Barta's bound for the XXZ model on a triangulated polyhedron with 12 vertices

For 12 spins 1/2, H = Σ (−SᵢˣSⱼˣ − SᵢʸSⱼʸ + 0.5 SᵢᶻSⱼᶻ) over 30 bonds: the path 1–2–…–12, 1–3, 1–4, 1–5, 2–5, 2–6, 2–7, 3–7, 3–8, 3–9, 4–9, 4–10, 5–10, 5–12, 6–11, 6–12, 7–11, 8–11, 9–11, 10–12. Bound the lowest energy E with total Sᶻ = 0, and the step from E to the lowest energy with Sᶻ = 1.

Bounds are rounded outwards (lower ones down, upper ones up) unless marked “about”, and the stars' minima are rounded down. Errors and the step's range come from the printed bounds.

Every exchange element is −1/2, though the graph has odd loops, so E ≥ min Hψ/ψ for any ψ > 0 on the 924 configurations with 6 spins down. If a counts antiparallel bonds, ψ = 1 has Hψ/ψ = 3.75 − 0.75a. As a is at most 20 and averages 30×2×6×6/(12×11) = 180/11, −11.25 ≤ E ≤ −8.522.

Take ψ = tᵃ with t = 1.12. Exchanging an antiparallel bond's spins adds −½t^(the change in a) to the diagonal energy. The worst configuration at each a:
a | configurations | down spins of the worst | Hψ/ψ
20 | 42 | {1,4,6,7,8,10} | −1.25 − ½(2 + 8t⁻¹ + 6t⁻² + 4t⁻³) ≥ −9.637
19 | 120 | {2,3,5,6,8,10} | −1 − ½(3t + 4 + 5t⁻¹ + 4t⁻² + 3t⁻³) ≥ −9.575
18 | 140 | {2,4,5,6,8,9} | −0.75 − ½(t² + 4t + 6 + 6t⁻¹ + t⁻²) ≥ −9.695
17 | 168 | {2,4,5,6,7,9} | −0.5 − ½(2t³ + t² + 5t + 2 + 5t⁻¹ + t⁻² + t⁻³) ≥ −9.319
16 | 174 | {2…6,9} | −0.25 − ½(2t³ + 4t² + 4t + 2 + 2t⁻¹ + 2t⁻²) ≥ −9.094
15 | 124 | {2,3,4,6,7,9} | −½(3t³ + 4t² + 6t + 2t⁻¹) ≥ −8.870
14 | 60 | {2…7} | 0.25 − ½(2t⁵ + 4t³ + 4t² + t + 2t⁻² + t⁻³) ≥ −8.545
13 | 24 | {1,2,5,6,7,8} | 0.5 − ½(t⁵ + 7t³ + t² + t + 2 + t⁻²) ≥ −7.885
12 | 36 | {1,2,3,4,6,7} | 0.75 − ½(2t⁵ + 2t⁴ + 4t³ + 2t² + 2t⁻¹) ≥ −7.543
11 | 36 | {1…6} | 1 − ½(2t⁵ + 5t⁴ + t³ + 2t + 1) ≥ −7.019
So E ≥ −9.695. Raising t worsens the row a = 18, and lowering it a = 20. Numerically, those values of a hold 22% and 12% of the true state's weight.

For comparison, a star of d bonds with Sᶻ = m has its lowest level at −Δ/4 − ½√((d+1)²/4 + (Δ² − 1)m²) if |m| ≤ (d − 1)/2, where Δ = 0.5 is the zz coupling. Its polarized states, at Δd/4, lie higher. H is half the sum of the stars of 4, 5 and 6 bonds around every site, with the minima −0.125 − ½√(2.5² − 0.75×0.5²), −0.125 − 6/4 and −0.125 − ½√(3.5² − 0.75×0.5²), so E ≥ ½(−3×1.357 − 6×1.625 − 3×1.862) = −9.7035.

The eigenvector certifies −9.07449 ≤ E ≤ −9.07448. Barta's and Rayleigh's bounds, each optimized, with parameters counted after symmetry and errors relative to that upper end:
  tᵃ (1 parameter): −9.695 (6.8%) and −9.050 (0.27%)
  a factor per bond (4 parameters): −9.580 (5.6%) and −9.058 (0.18%)
  + pairs at distance 2 (8 parameters): −9.188 (1.3%) and −9.07366 (0.0090%)
  + all pairs (8 parameters): −9.188 (1.3%) and −9.07366 (0.0090%)
Rayleigh's best t is about 1.176, and at its unrounded value Barta's bound is about −9.71.

With 5 spins down, such functions give [−8.885, −8.7192]. So by them alone the step lies between −8.885 + 9.07366 = 0.18866 and −8.7192 + 9.188 = 0.4688. That sector's eigenvector certifies [−8.72065, −8.72064], and the two eigenvectors narrow the difference to [0.35383, 0.35385].